Two bosons in a one-dimensional trap with a point barrier

Two identical bosons A of mass 1 move on a continuous line, each in a harmonic trap with ħ = ω = 1, at whose centre sits a fixed point barrier B. Pairs repel by gδ(x − x′), with g(AA) = 1 and g(AB) = 1. E is the lowest level of odd parity.

Bounds are rounded outwards (lower ones down, upper ones up). Gaps come from the printed numbers.

In mass-scaled coordinates this is a plane oscillator, where a pair of reduced mass μ makes a δ line of strength γ = g√μ: 1√(1/2) = 0.70711 for AA and 1√1 = 1.0000 for AB. Each ordering fills a wedge of angle φ, with cos²φ = (1/2) × 1/1² = 1/2 (45.00°) for AAB and φ = 90° for ABA. Free levels are 2, 4, 4, 6, 6, 6, 8, 8, …, and hard cores on all three pairs give 1 + 180°/45.00° in AAB, so 2 ≤ E ≤ 5.

In the free state with (1, 0) quanta along and across AA, √π V = 0.70711 + 2 × 1.0000 × 1/2 ≈ 1.707, so first order estimates 2 + 1.707/√π = 2.963.

Weinstein weakens each line by letting it act on only n Hermite modes. With G their free resolvent, each negative eigenvalue of 1/γ + G(ε) is a level lifted above ε. Take ε = 2.76 and the mode x exp(−x²/2), which leaves 1.26 for the motion across. On one line G = Γ(−0.38)/2Γ(0.12) = −0.24180. Between lines whose directions differ by θ, √π G = Σⱼ C(2j, j) 4⁻ʲ cos²ʲ⁻¹θ (cos²θ − 2j sin²θ)/(2j + 2 − ε):
AA and AB, θ = 45.00°: √(1/2) × [−1/0.76 − (1/4)/1.24 − (9/32)/3.24 − (25/128)/5.24 − (245/2048)/7.24 + …], so the whole series gives G = −0.66703
AB and the other AB, θ = 180° − 90.00°: G = 0 at a right angle.
On AA and the normalized sum of the AB modes (whose coupling to AA gains √2), 1/γ + G = [[1.41421 − 0.24180, −0.94332], [−0.94332, 1.00000 − 0.24180 + 0]], with eigenvalues −0.00048 and 1.93. Of one free level under 2.76, none can stay, so E ≥ 2.76. At 2.81, [[1.230, −0.903], [−0.903, 0.815]] lifts zero of one, too few.

Rayleigh–Ritz with polynomials in each wedge's polar coordinates gives upper bounds. Gaps are relative to the shift from 2, about 0.777.
n | trial functions | lower | upper | gap | time
1 | 4 | 2.76 | 2.87 | 14% | 70 ms
2 | 12 | 2.7758 | 2.7778 | 0.26% | 80 ms
4 | 40 | 2.77711 | 2.77730 | 0.024% | 90 ms
8 | 84 | 2.777269 | 2.777294 | 0.0032% | 0.14 s
16 | 180 | 2.7772900 | 2.7772939 | 0.00050% | 0.27 s
32 | 288 | 2.77729322 | 2.77729387 | 8.4×10⁻⁵% | 0.67 s
So 2.77729322 ≤ E ≤ 2.77729387. Eight modes give 2.392 without AA (whose trial ⟨V⟩ is 0.297) and 2.306 without AB (whose trial ⟨V⟩ is 0.322).

The same methods enclose the other low levels of this symmetry.
level | free | bounds (lower at n = 8) | all cores hard
second | 4 | [4.418399, 4.418400] | 1 + 360°/90.00° ≈ 5.000 in ABA
third | 4 | [4.692913, 4.692992] | 3 + 180°/45.00° ≈ 7.000 in AAB
fourth | 6 | [6.352320, 6.352321] | 3 + 360°/90.00° ≈ 7.000 in ABA
fifth | 6 | [6.533666, 6.533669] | 5 + 180°/45.00° ≈ 9.000 in AAB
sixth | 6 | [6.63462, 6.63480] | 1 + 360°/45.00° ≈ 9.000 in AAB

Scaling all couplings:
g(AA), g(AB) | lower at n = 16 | upper
0.1, 0.1 | 2.0941875 | 2.0941876
0.5, 0.5 | 2.4315183 | 2.4315192
2, 2 | 3.2822536 | 3.2822636
10, 10 | 4.4588541 | 4.4588583